Anisotropic two-photon Rabi model: fifth level of a sector

A doublet (σz = ±1, σ₊ = σ₋† = |↑⟩⟨↓|) couples to an untruncated oscillator a. In units of a's quantum,
H = a†a + 2.5σz + 0.1(a²σ₊ + a†²σ₋) + 0.6(a†²σ₊ + a²σ₋).
Enclose the fifth-lowest eigenvalue E among the states that H connects to |0,↓⟩ (no quanta).

Bounds are rounded outwards (lower ones down, upper ones up). Gaps come from the printed numbers.

a²σ₊ annihilates |0,↓⟩, and a†²σ₊ and a†²σ₋ alternately generate |0,↓⟩, |2,↑⟩, |4,↓⟩, |6,↑⟩, |8,↓⟩, …. In this chain d(n) = ⟨n|H|n⟩ and β(n) = ⟨n−1|H|n⟩², counting sites from 0.
|4j,↓⟩: d(2j) = 4j − 2.5, β(2j) = 0.01(4j)(4j−1).
|4j+2,↑⟩: d(2j+1) = (4j+2) + 2.5 = 4j + 4.5, β(2j+1) = 0.36(4j+2)(4j+1).
Thus d = −2.5, 4.5, 1.5, 8.5, 5.5, 12.5, 9.5, 16.5, … and β = 0, 0.72, 0.12, 10.8, 0.56, 32.4, 1.32, 65.52, ….

For any weight q > 0, a link can lower the energy by at most qψ(n)² + (β/q)ψ(n−1)², by a completed square. So H ≥ diag R, with R(n) = d(n) − q(n) − β(n+1)/q(n+1) and q(0) = 0. For the tail, q(2j) = 0.16(4j) and q(2j+1) = 0.8(4j+2) give
R(2j) = 4j − 2.5 − 0.16(4j) − 0.45(4j+1) = 1.56j − 2.95,
R(2j+1) = 4j + 4.5 − 0.8(4j+2) − 0.0625(4j+3) = 0.55j + 2.7125.
Beyond site 8, R(n) ≥ R(10) = 4.85 ≥ x = 4.621, so there the pivots of H − x, eliminated inwards by p(n) = d(n) − x − β(n+1)/p(n+1), are at least q(n). From q(9) = 14.4, rounding down:
p(8): 8.879 − 110.16/14.4 → 1.229
p(7): 11.879 − 2.4/1.229 → 9.926
p(6): 4.879 − 65.52/9.926 → −1.722
p(5): 7.879 + 1.32/1.722 → 8.645
p(4): 0.879 − 32.4/8.645 → −2.869
p(3): 3.879 + 0.56/2.869 → 4.074
p(2): −3.121 − 10.8/4.074 → −5.772
p(1): −0.121 + 0.12/5.772 → −0.101
p(0): −7.121 + 0.72/0.101 → 0.007
With four negative pivots, Sylvester's law of inertia allows at most four levels below x, so E ≥ 4.621.

Cutting the chain after site 8 can only raise each level (Ritz). At x = 4.623, rounding up:
p(8): 8.877 → 8.877
p(7): 11.877 − 2.4/8.877 → 11.607
p(6): 4.877 − 65.52/11.607 → −0.767
p(5): 7.877 + 1.32/0.767 → 9.598
p(4): 0.877 − 32.4/9.598 → −2.498
p(3): 3.877 + 0.56/2.498 → 4.102
p(2): −3.123 − 10.8/4.102 → −5.755
p(1): −0.123 + 0.12/5.755 → −0.102
p(0): −7.123 + 0.72/0.102 → −0.064
Five are negative, so E < 4.623.

Likewise, with more digits and enough sites to converge, for levels 1 to 6:
level | uncoupled | lower | upper
1 | −2.5 | −2.6020 | −2.6019
2 | 1.5 | 0.1477 | 0.1478
3 | 4.5 | 2.1737 | 2.1738
4 | 5.5 | 3.9561 | 3.9562
5 | 8.5 | 4.6218 | 4.6219
6 | 9.5 | 5.6386 | 5.6387
Levels 4 and 5 stay at least 0.665 apart.

Levels 4 to 6 have the mean spacing D ≈ 0.841. Each row is a separate certificate, whose pivots keep more digits than the worked ones.
last site kept | lower (pivots) | upper (chain cut there) | gap/D | time
4 | 1.73 (tail) | 9.92 | 9.7 | 4 ms
5 | 1.73 (tail) | 9.84 | 9.6 | 4 ms
7 | 3.29 (tail) | 4.63 | 1.6 | 3 ms
9 | 4.621886 | 4.621901 | 1.8e-5 | 4 ms
12 | 4.62189015 | 4.62189097 | 9.8e-7 | 4 ms
14 | 4.621890362 | 4.621890404 | 5.0e-8 | 5 ms
(tail): set by the least R further out.

The uncertified eigenvector's largest weight is 98% on |2,↑⟩, with ⟨a†a⟩ ≈ 1.99 and ⟨σz⟩ ≈ 0.965.